Classical spins with compass terms on the square-octagon lattice, with J₁, K₁, J₂ and J₃

The infinite square-octagon lattice consists of the integer points (x, y) with exactly one coordinate divisible by 3, with metric R² = x² + y². Each site has a classical unit vector S in three dimensions, and each pair of class 1 has the energy J₁ S·S′ + K₁(n·S)(n·S′), each pair of class 2 has the energy J₂ S·S′ and each pair of class 3 has the energy J₃ S·S′. For the separation (x, y) from S to S′, n is the shortest integer vector along (x, y, 0).

class | R² | example | pairs per site
1 | 1 | (1,0) to (2,0) | 1/2
2 | 2 | (1,0) to (0,1) | 1
3 | 4 | (−1,0) to (1,0) | 1/2

Bound the ground-state energy per site, E₀, for (J₁, K₁, J₂, J₃) = (−1, −5, 1, 2), (−4, −2, −1, 2), (−5, 3, −2, 2) and (−2, −6, 3, −2).

Decimal bounds are rounded outwards (lower ones down, upper ones up). Gaps come from the printed bounds.

The Luttinger–Tisza method relaxes |S| = 1 on every site to ⟨|S|²⟩ = 1 on average. The energy is then a quadratic form in Fourier modes, so E₀ ≥ min λ(k), where λ is the lowest eigenvalue of Λ = ½ Σ M e^(ik·r), summed over the separations r from one sublattice to another, with M the matrix of a bond S·MS′. Here k·r = ux + vy, and the sublattices are those of (0,1), (1,0), (0,2) and (2,0). The nonzero upper entries are
Λ(1x,2x) = Λ(1y,2y) = Λ(1z,2z) = (1/2)J₂ e^(i(u−v))
Λ(1x,3x) = Λ(1z,3z) = (1/2)J₁ e^(iv) + (1/2)J₃ e^(−2iv)
Λ(1x,4x) = Λ(1y,4y) = Λ(1z,4z) = Λ(2x,3x) = Λ(2y,3y) = Λ(2z,3z) = (1/2)J₂ e^(i(−u−v))
Λ(1y,3y) = (1/2)J₁ e^(iv) + (1/2)K₁ e^(iv) + (1/2)J₃ e^(−2iv)
Λ(2x,4x) = (1/2)J₁ e^(iu) + (1/2)K₁ e^(iu) + (1/2)J₃ e^(−2iu)
Λ(2y,4y) = Λ(2z,4z) = (1/2)J₁ e^(iu) + (1/2)J₃ e^(−2iu)
Λ(3x,4x) = Λ(3y,4y) = Λ(3z,4z) = (1/2)J₂ e^(i(−u+v))

Symmetric points of the zone, with some exact eigenvalues, are:
k₁ = (0°, 0°): (−J₁ − K₁ − J₃)/2 (×2), (−J₁ − J₃)/2 (×4), (J₁ − 2J₂ + J₃)/2, (J₁ + 2J₂ + J₃)/2, and four more
k₂ = (60°, 0°): (−J₁ − K₁ − J₃)/2, (−J₁ − J₃)/2 (×2), (J₁ − J₃)/2 (×2), (J₁ + K₁ − J₃)/2, and six more
k₃ = (60°, 60°): (J₃ − J₁ − 2J₂)/2, (J₁ − J₃)/2 (×4), (J₁ + K₁ − J₃)/2 (×2), (2J₂ + J₃ − J₁)/2, and four more

For (−1, −5, 1, 2), the largest singular value of M is 6 in class 1, 1 in class 2 and 2 in class 3, so term by term E₀ ≥ −(1/2)·6 − 1 − (1/2)·2 = −5.
In floating point, λ = −2.3508, −4, −4 at the symmetric points. The least found is −4, at k₂ and k₃. A grid of N steps along each reciprocal period misses at most B(2π/N)²/8, where B sums bounds on Λ's second derivatives in those phases. With B = 16/9, the grids N = 8, 64, 8192 (refined only where needed, in interval arithmetic) each have the least λ = −4, and so prove E₀ ≥ −4.14, −4.0022, −4.0001, in 20 s.
Coplanar spins with periods (3,3), (3,−3), pointing along [−1,0,0] at (1,0), (2,0); [0,−1,0] at (0,1), (0,2); [0,1,0] at (0,−1), (3,1); [1,0,0] at (−1,0), (4,0), have energies per site, coupling by coupling, of (−1/2, −5/2, 0, −1) and E = −4. So −4.0001 ≤ E₀ ≤ −4. Relative to the size of the upper bound, the gaps were 25% (terms) and 0.0025% (Luttinger–Tisza, all from the grid and rounding).

For (−4, −2, −1, 2), the largest singular value of M is 6 in class 1, 1 in class 2 and 2 in class 3, so term by term E₀ ≥ −(1/2)·6 − 1 − (1/2)·2 = −5.
Here λ = −2.6180, −4, −4 at the symmetric points. The least found is −4, at k₂ and k₃. With B = 16/9, the grids N = 8, 64, 8192 each have the least λ = −4, and so prove E₀ ≥ −4.14, −4.0022, −4.0001, in 20 s.
Coplanar spins with periods (3,3), (3,−3), pointing along [−1,0,0] at (1,0), (2,0); [0,−1,0] at (0,1), (0,2); [0,1,0] at (0,−1), (3,1); [1,0,0] at (−1,0), (4,0), have energies (−2, −1, 0, −1) and E = −4. So −4.0001 ≤ E₀ ≤ −4. The gaps were 25% (terms) and 0.0025% (Luttinger–Tisza, all from the grid and rounding).

For (−5, 3, −2, 2), the largest singular value of M is 5 in class 1, 2 in class 2 and 2 in class 3, so term by term E₀ ≥ −(1/2)·5 − 2 − (1/2)·2 = −11/2.
Here λ = −7/2, −7/2, −7/2 at the symmetric points. The least found is −7/2, at every k sampled. With B = 17/9, the grids N = 8, 64, 256 each have the least λ = −7/2, and so prove E₀ ≥ −3.65, −3.5023, −3.5002, in 10 s.
Parallel spins along (0,0,−1) have energies (−5/2, 0, −2, 1) and E = −7/2. So −3.5002 ≤ E₀ ≤ −7/2. The gaps were 57% (terms) and 0.0057% (Luttinger–Tisza, all from the grid and rounding).

For (−2, −6, 3, −2), the largest singular value of M is 8 in class 1, 3 in class 2 and 2 in class 3, so term by term E₀ ≥ −(1/2)·8 − 3 − (1/2)·2 = −8.
Here λ = −6.8541, −6.4051, −3 at the symmetric points. The least found is −6.8541, at k₁. With B = 22/9, the grids N = 8, 64, 8192 each have the least λ = −6.8541, and so prove E₀ ≥ −7.05, −6.8571, −6.8542, in 0.2 s.
Coplanar spins with periods (3,0), (0,3), pointing along [−1701,−1051,0] at (1,0), (2,0); [1051,1701,0] at (0,1), (0,2), have energies (−1, −2.1711, −2.6830, −1) and E ≤ −6.8541. So −6.8542 ≤ E₀ ≤ −6.8541. The gaps were 17% (terms) and 0.0015% (Luttinger–Tisza, all from the grid and rounding).